Temple's inequality for a quadratic-plus-quartic potential in four dimensions

(a) A particle in four dimensions has H = −∇² + V with V = 4r⁴ + 2r² (ħ²/2m = 1). E₀ is its lowest energy with angular momentum ℓ = 1. Enclose E₀ from the mean and variance of H in simple states, with a proved bound on the next level.
(b) As in (a), with ℓ = 2.
(c) As in (a), with ℓ = 3.

Bounds are rounded outwards (lower ones down, upper ones up), and energy variances are rounded up. Gaps and percentages come from the rounded numbers as printed.

(a) Writing ψ = rYf(r), with Y a spherical harmonic, makes f a radial function in 6 dimensions, with ∇²f = f″ + 5f′/r and weight r⁵.

Let E₁ be the next level in this sector. The harmonic potential V₀ = 16r² has levels eₙ = 4(4n + 6). Since
  V − V₀ + 49/4 = 4r⁴ − 14r² + 49/4 = 4(r² − 7/4)² ≥ 0
min–max gives E₁ ≥ 40 − 49/4 = 111/4.

If E₁ ≥ ρ, then (H − E₀)(H − ρ) ≥ 0, so a state of mean energy η < ρ and variance σ² gives Temple's bounds η − σ²/(ρ − η) ≤ E₀ ≤ η. Take ρ = 111/4.

For f = φ = e^(−5r²/3), (H − 20)f = (4r⁴ − 82r²/9)φ. Averaging over the normalized φ², ⟨rⁿ⁺²⟩/⟨rⁿ⟩ = 3(n + 6)/20, so ⟨r²⟩ = 9/10, ⟨r⁴⟩ = 27/25, ⟨r⁶⟩ = 81/50 and ⟨r⁸⟩ = 729/250. Then
  (f, (H − 20)f) = ⟨4r⁴ − 82r²/9⟩ = 108/25 − 41/5 = −97/25
  ‖(H − 20)f‖² = ⟨16r⁸ − 656r⁶/9 + 6724r⁴/81⟩ = 5832/125 − 2952/25 + 6724/75 = 6836/375
so η = 20 − 97/25 = 403/25 and σ² = 6836/375 − (97/25)² = 5953/1875. Thus E₀ ≥ 403/25 − (5953/1875)/(111/4 − 403/25) > 15.847.

So 15.847 ≤ E₀ ≤ 16.120, a gap of 1.7% of the height above the bottom of the well. Numerically (uncertified) E₀ ≈ 16.0310. On the same scale the lower bound misses it by 1.1%, and the upper by 0.56%. With the numerical E₁ ≈ 31.58 for ρ, this state would give about 15.9146 (uncertified).

(b) Writing ψ = r²Yf(r), with Y a spherical harmonic, makes f a radial function in 8 dimensions, with ∇²f = f″ + 7f′/r and weight r⁷.

The harmonic potential V₀ = 16r² has levels eₙ = 4(4n + 8). Since
  V − V₀ + 49/4 = 4r⁴ − 14r² + 49/4 = 4(r² − 7/4)² ≥ 0
min–max gives E₁ ≥ 48 − 49/4 = 143/4.

Take ρ = 143/4.

For f = φ = e^(−7r²/4), (H − 28)f = (4r⁴ − 41r²/4)φ. Averaging over the normalized φ², ⟨rⁿ⁺²⟩/⟨rⁿ⟩ = (n + 8)/7, so ⟨r²⟩ = 8/7, ⟨r⁴⟩ = 80/49, ⟨r⁶⟩ = 960/343 and ⟨r⁸⟩ = 1920/343. Then
  (f, (H − 28)f) = ⟨4r⁴ − 41r²/4⟩ = 320/49 − 82/7 = −254/49
  ‖(H − 28)f‖² = ⟨16r⁸ − 82r⁶ + 1681r⁴/16⟩ = 30720/343 − 78720/343 + 8405/49 = 10835/343
so η = 28 − 254/49 = 1118/49 and σ² = 10835/343 − (254/49)² < 4.72. Thus E₀ ≥ 1118/49 − 4.72/(143/4 − 1118/49) > 22.45.

So 22.45 ≤ E₀ ≤ 22.82, a gap of 1.6% of the height above the bottom of the well. Numerically (uncertified) E₀ ≈ 22.691. On the same scale the lower bound misses it by 1.1%, and the upper by 0.57%. With the numerical E₁ ≈ 39.45 for ρ, this state would give about 22.533 (uncertified).

(c) Writing ψ = r³Yf(r), with Y a spherical harmonic, makes f a radial function in 10 dimensions, with ∇²f = f″ + 9f′/r and weight r⁹.

The harmonic potential V₀ = 16r² has levels eₙ = 4(4n + 10). Since
  V − V₀ + 49/4 = 4r⁴ − 14r² + 49/4 = 4(r² − 7/4)² ≥ 0
min–max gives E₁ ≥ 56 − 49/4 = 175/4.

Take ρ = 175/4.

For f = φ = e^(−2r²), (H − 40)f = (4r⁴ − 14r²)φ. Averaging over the normalized φ², ⟨rⁿ⁺²⟩/⟨rⁿ⟩ = (n + 10)/8, so ⟨r²⟩ = 5/4, ⟨r⁴⟩ = 15/8, ⟨r⁶⟩ = 105/32 and ⟨r⁸⟩ = 105/16. Then
  (f, (H − 40)f) = ⟨4r⁴ − 14r²⟩ = 15/2 − 35/2 = −10
  ‖(H − 40)f‖² = ⟨16r⁸ − 112r⁶ + 196r⁴⟩ = 105 − 735/2 + 735/2 = 105
so η = 40 − 10 = 30 and σ² = 105 − 10² = 5. Thus E₀ ≥ 30 − 5/(175/4 − 30) = 326/11 > 29.63.

So 29.63 ≤ E₀ ≤ 30.00, a gap of 1.2% of the height above the bottom of the well. Numerically (uncertified) E₀ ≈ 29.823. On the same scale the lower bound misses it by 0.65%, and the upper by 0.59%. With the numerical E₁ ≈ 47.64 for ρ, this state would give about 29.717 (uncertified).